A one-dimensional complex A₃B with contact forces

The real line holds three bosons A of mass 1 and charge −1 and one particle B of mass 9 and charge 6. H = Σpᵢ²/2mᵢ + Σgᵢⱼδ(xᵢ − xⱼ) over six pairs (ħ = 1), with the charges' products g(AA) = 1 and g(AB) = −6. Is A₃B stable, and where is the bottom E of its spectrum?

Decimal bounds, including those on the margin of stability, are rounded outwards (lower ones down, upper ones up). Percentages come from the printed bounds.

A pair of reduced mass μ has the cusp exp(−κ|x|), with κ = −μg: κ(AA) = −1 × 1/2 = −1/2 and κ(AB) = 6 × 9/10 = 27/5. So AB is bound at −½ × 27/5 × 6 = −81/5.

Hall–Post: the internal kinetic energy is the sum of the pairs' relative ones with weights (mᵢ + mⱼ)/12, and each weight divides that pair's energy. Dropping the AA repulsion leaves E ≥ −3 × (81/5)/(5/6) = −1458/25 = −58.3200.

Barta: E is at least the least Hψ/ψ of any positive ψ. The product ψ of the six cusps cancels every δ, and decays in each gap at the rate a = Σκ of the pairs spanning it. With vᵢ = −∂ᵢ ln ψ/mᵢ, the two orderings up to reflection have
ordering | a | v | Hψ/ψ = −Σ½mv² | probability
AAAB | 22/5, 49/5, 81/5 | −22/5, −27/5, −32/5, 9/5 | −242/25 − 729/50 − 512/25 − 729/50 = −1483/25 | 22/103
AABA | 22/5, 49/5, 22/5 | −22/5, −27/5, 3/5, 22/5 | −242/25 − 729/50 − 81/50 − 242/25 = −889/25 | 81/103
The least value, in AAAB, proves E ≥ −1483/25 = −59.3200. The probabilities go as 1/Πa, and averaging gives E ≤ −20927/515 ≤ −40.6349.

The v need not be a gradient. Squaring ∂ᵢ + mᵢvᵢ proves E ≥ −max Σ½mv² whenever the separation speeds of two neighbours, before and after their exchange, add up to at least −2g: −2 for AA and 12 for AB. The optimum rounds to this, with v reversed and negated in mirror images.
ordering | v | Σ½mv²
AAAB | −3.5, −4.5, −5.5, 1.5 | 41.5
AABA | −4.5, −5.5, 0.5, 5.5 | 41.5
In AABA, for instance, AA has 2 × (−1) = −2, AB has 6 + 6 = 12 with ABAA and BA has 5 + 7 = 12 with AAAB. Hence E ≥ −41.5.

For an upper bound, let the rate in a gap depend freely on the two groups that it separates: a = 4.8 for A–A₂B, 15.3 for B–A₃ and 9.9 for A₂–AB.
ordering | probability | v | Σ½mv² | contacts Σga
AAAB | 0.2388 | −4.8, −5.1, −5.4, 1.7 | 52.11 | 4.8 + 9.9 − 91.8 = −77.1
AABA | 0.7612 | −4.8, −5.1, 17/30, 4.8 | 37.49 | 4.8 − 59.4 − 28.8 = −83.4
The unrounded entries give E ≤ −40.9141, and sums of 3, 8 and 24 such functions, with identical particles told apart and then symmetrized, give −41.0613, −41.1209 and −41.1371 (1.3 s).

Against E ≤ −41.1371, relative gaps are 42% for Hall–Post, 44% for Barta and 0.88% for the unrounded v, whose bound is −41.5 (7 ms). Dropping the AA repulsion lowers that to −48.834. Uncertified, the optimum's multipliers (and the trial state) give probability 0.711 (0.743) to AABA and 0.289 (0.257) to AAAB, while ⟨δ⟩ is 2.18 (2.30) for AA and 4.97 (4.95) for AB.

The same bound on the fragments gives thresholds of at least −29.9625 for A + A₂B, −81/5 for A₂ + AB and 0 for B + A₃. So A₃B is stable, by at least 11.1746, or about 27% of |E|.